Ground-state phase diagram of the hard-core lattice gas on the body-centred tetragonal lattice

The infinite body-centred tetragonal lattice consists of the integer points (x, y, z) with all three coordinates even or all odd, with metric R² = x² + y² + 3z². Each site has an occupation n = 0 or 1, and H = Σ V nᵢnⱼ − Σ μ nᵢ, counting each pair once, with couplings labelled by symmetry class. No two particles may form a pair of class 1 or 2.

class | R² | example | pairs per site
1 | 4 | (0,0,0) to (2,0,0) | 2
2 | 5 | (0,0,0) to (1,1,1) | 4
3 | 8 | (0,0,0) to (2,2,0) | 2
4 | 12 | (0,0,0) to (0,0,2) | 1
5 | 13 | (0,0,0) to (3,1,1) | 8

Bound the ground-state energy per site, E₀, for all real V₃, V₄, V₅ and μ.

With spatial averages θ = ⟨n⟩ and P = ⟨nᵢnⱼ⟩, the energy per site is E = −μθ + 2V₃P₃ + V₄P₄ + 8V₅P₅. An inequality that holds in every state of a small cluster can be averaged over all the cluster's symmetry images. That makes it a linear constraint on these moments in any configuration, periodic or not. Below, a, b, c, … are the values on a cluster's sites, in order, and brackets give the classes of their pairs.

On the pair a (0,0,0), b (0,0,2) [in class 4], L₁ = ⟨b(1−a)⟩ = θ − P₄ ≥ 0.
On the right triangle a (−2,0,0), b (0,2,0), c (1,1,1) [bc excluded; ab in class 3; ac in 5], the integer N = b+c−a has ⟨N⟩ = θ and ⟨N²⟩ = 3θ − 2P₃ − 2P₅, so N(N−1) ≥ 0 gives L₂ = θ − P₃ − P₅ ≥ 0.
On a (1,1,−1), b (−2,0,0), c (0,0,0), d (−2,2,0), e (0,2,0), f (1,1,1) [ac, ae, bc, bd, ce, cf, de, ef excluded; be, cd in 3; af in 4; ab, ad, bf, df in 5], N = a−b+c−d+e+f has ⟨N⟩ = 2θ and ⟨N²⟩ = 6θ − 4P₃ + 2P₄ − 8P₅, so N(N−1) ≥ 0 gives L₃ = 2θ − 2P₃ + P₄ − 4P₅ ≥ 0.
On the octahedron a (1,1,−1), b (0,0,0), c (2,0,0), d (0,2,0), e (2,2,0), f (1,1,1) [ab, ac, ad, ae, bc, bd, bf, ce, cf, de, df, ef excluded; be, cd in 3; af in 4], N = a+b+c+d+e+f has ⟨N⟩ = 6θ and ⟨N²⟩ = 6θ + 4P₃ + 2P₄, so (N−1)(N−2) ≥ 0 gives L₄ = 1 − 6θ + 2P₃ + P₄ ≥ 0.
On a (0,0,0), b (2,0,0), c (0,2,0), d (2,2,0), e (−1,1,1), f (1,1,1) [ab, ac, ae, af, bd, bf, cd, ce, cf, df, ef excluded; ad, bc in 3; be, de in 5], N = a+b+c+d+e+f has ⟨N⟩ = 6θ and ⟨N²⟩ = 6θ + 4P₃ + 4P₅, so (N−1)(N−2) ≥ 0 gives L₅ = 1 − 6θ + 2P₃ + 2P₅ ≥ 0.
On a (0,0,0), b (2,0,0), c (0,2,0), d (2,2,0), e (1,−1,1), f (−1,1,1), g (1,1,1) [ab, ac, ae, af, ag, bd, be, bg, cd, cf, cg, dg, eg, fg excluded; ad, bc, ef in 3; bf, ce, de, df in 5], N = a+b+c+d+e+f+g has ⟨N⟩ = 7θ and ⟨N²⟩ = 7θ + 6P₃ + 8P₅, so (N−1)(N−2) ≥ 0 gives L₆ = 1 − 7θ + 3P₃ + 4P₅ ≥ 0.
On a (1,−1,−1), b (−1,1,−1), c (−2,−2,0), d (0,−2,0), e (−2,0,0), f (0,0,0), g (2,0,0), k (0,2,0), l (2,2,0), m (1,−1,1), o (−1,1,1), add these lines, whose means follow the arrows:
  a + b + c + l + m + o → 6θ
  dg + ek − (cf + fl) → 0, in class 3
  am + bo → 2P₄
  −(ac + ae + ak + al + bc + bd + bg + bl + cm + co + do + em + go + km + lm + lo) → −16P₅
Over 119 allowed states the least sum is 0, so L₇ = 3θ + P₄ − 8P₅ ≥ 0.
On a (0,−2,0), b (2,−2,0), c (0,0,0), d (2,0,0), e (0,2,0), f (2,2,0), g (−1,−1,1), k (1,−1,1), l (3,−1,1), m (−1,1,1), o (1,1,1), p (3,1,1), add:
  −(a + b + e + f + g + l + m + p) − 2(c + d + k + o) → −16θ
  ad + bc + cf + de + go + km + kp + lo → 8P₃
  al + am + ao + bg + bo + bp + cl + cp + dg + dm + eg + ek + ep + fk + fl + fm → 16P₅
Over 79 allowed states the least sum is −2, so L₈ = 1 − 8θ + 4P₃ + 8P₅ ≥ 0.
On a (1,−1,−1), b (−1,1,−1), c (1,1,−1), d (3,1,−1), e (1,3,−1), f (0,−2,0), g (2,−2,0), k (−2,0,0), l (0,0,0), m (2,0,0), o (4,0,0), p (−2,2,0), r (0,2,0), s (2,2,0), t (4,2,0), u (0,4,0), v (2,4,0), w (1,−1,1), β (−1,1,1), γ (1,1,1), ζ (3,1,1), η (1,3,1), add:
  2(c + l + m + r + s + γ) → 12θ
  fk + go + pu + tv − 4(ls + mr) → −4P₃
  2cγ + aw + bβ + dζ + eη → 6P₄
  −(ar + as + bm + bs + cf + cg + ck + co + cp + ct + cu + cv + dl + dr + el + em + fγ + gγ + kγ + lζ + lη + mβ + mη + oγ + pγ + rw + rζ + sw + sβ + tγ + uγ + vγ) → −32P₅
  fo + fp + gk + gt + ku + ov + pv + tu − (fs + gr + ks + lt + lv + mp + mu + or) → 0, in a further class 7, with R² = 20
Over 2,497 allowed states the least sum is 0, so L₉ = 6θ − 2P₃ + 3P₄ − 16P₅ ≥ 0.

These, with the obvious P₃ ≥ 0, P₄ ≥ 0 and P₅ ≥ 0, enclose a polytope with 11 vertices. As E is linear, its least value at a vertex bounds E₀ from below.

vertex | k with Lₖ = 0 | θ | P₃ | P₄ | P₅ | E
I | 1, 2, 3, 7, 9 | 0 | 0 | 0 | 0 | 0
II | 1, 2, 5, 6, 8 | 1/4 | 1/4 | 1/4 | 0 | (2V₃ + V₄ − μ)/4
III | 2, 3, 4, 5, 6, 8 | 1/4 | 1/4 | 0 | 0 | (2V₃ − μ)/4
IV | 1, 2, 3, 4, 5, 7, 9 | 1/4 | 1/8 | 1/4 | 1/8 | (V₃ + V₄ + 4V₅ − μ)/4
V | 1, 4, 5, 6, 7 | 1/5 | 0 | 1/5 | 1/10 | (V₄ + 4V₅ − μ)/5
VI | 1, 6, 8 | 1/6 | 0 | 1/6 | 1/24 | (V₄ + 2V₅ − μ)/6
VII | 4, 7, 9 | 1/6 | 0 | 0 | 1/16 | (3V₅ − μ)/6
VIII | 4, 6, 8 | 1/6 | 0 | 0 | 1/24 | (2V₅ − μ)/6
IX | 1, 8 | 1/8 | 0 | 1/8 | 0 | (V₄ − μ)/8
X | 8 | 1/8 | 0 | 0 | 0 | −μ/8
XI | 3, 4, 9 | 3/16 | 1/16 | 0 | 1/16 | (2V₃ + 8V₅ − 3μ)/16

Periodic structures realize these:
I: the empty lattice.
II: particles only at (0,0,0), with periods (2,2,0), (2,−2,0), (0,0,2) (4-site cell, space group P4/mmm).
III: particles only where x + y + z ≡ 0 mod 4 (4-site cell, space group I4/mmm).
IV: particles only where 3x − y ≡ 0 mod 8 (4-site cell, space group Immm).
V: particles only where 2x + y ≡ 0 mod 5 (5-site cell, space group I4/m).
VI: particles only where 3x − y ≡ 0 mod 12 (6-site cell, space group C2/m).
VII: particles only where x − 4y + z ≡ 0 mod 12 (6-site cell, space group P-1).
VIII: particles only where 3x + 2y + 3z ≡ 0 mod 12 (6-site cell, space group C2/m).
IX: particles only at (0,0,0), with periods (0,0,2), (4,0,0), (0,4,0) (8-site cell, space group P4/mmm).
X: particles only at (0,0,0), with periods (4,0,0), (0,4,0), (2,2,2) (8-site cell, space group I4/mmm).
XI: particles only at (0,0,0), (−2,2,0), (1,3,1), (0,−2,2), (2,0,2), (−1,1,3), with periods (4,4,0), (4,−4,0), (4,0,4) (32-site cell, space group I4₁/amd).

As all 11 are realized, the bound is always exact. A realized vertex is a ground state wherever no adjacent vertex (in brackets) is lower, for example:
IX: μ ≥ V₄ (I), 4V₃ + V₄ ≥ μ (II), V₄ + 8V₅ ≥ μ (VI), V₄ ≤ 0 (X).
X: μ ≥ 0 (I), 4V₃ ≥ μ (III), 8V₅ ≥ μ (VIII), V₄ ≥ 0 (IX).
XI: 3μ ≥ 2V₃ + 8V₅ (I), 6V₃ ≥ 8V₅ + μ (III), 2V₃ + 4V₄ + 8V₅ ≥ μ (IV), μ ≥ 6V₃ (VII).

The last table starts from the box in which each moment has its own range, and admits the Lₖ by cluster size. It counts the region's vertices and those that a structure realizes. The searches whose results were kept took 2 s.

inequalities | vertices | realized | relative volume
none | 16 | 1 | 7790
up to 2 sites | 12 | 1 | 3890
up to 3 sites | 7 | 1 | 974
up to 6 sites | 9 | 5 | 1.28
up to 7 sites | 10 | 6 | 1.15
up to 11 sites | 10 | 7 | 1.05
up to 12 sites | 11 | 10 | 1.005
up to 22 sites | 11 | 11 | 1.000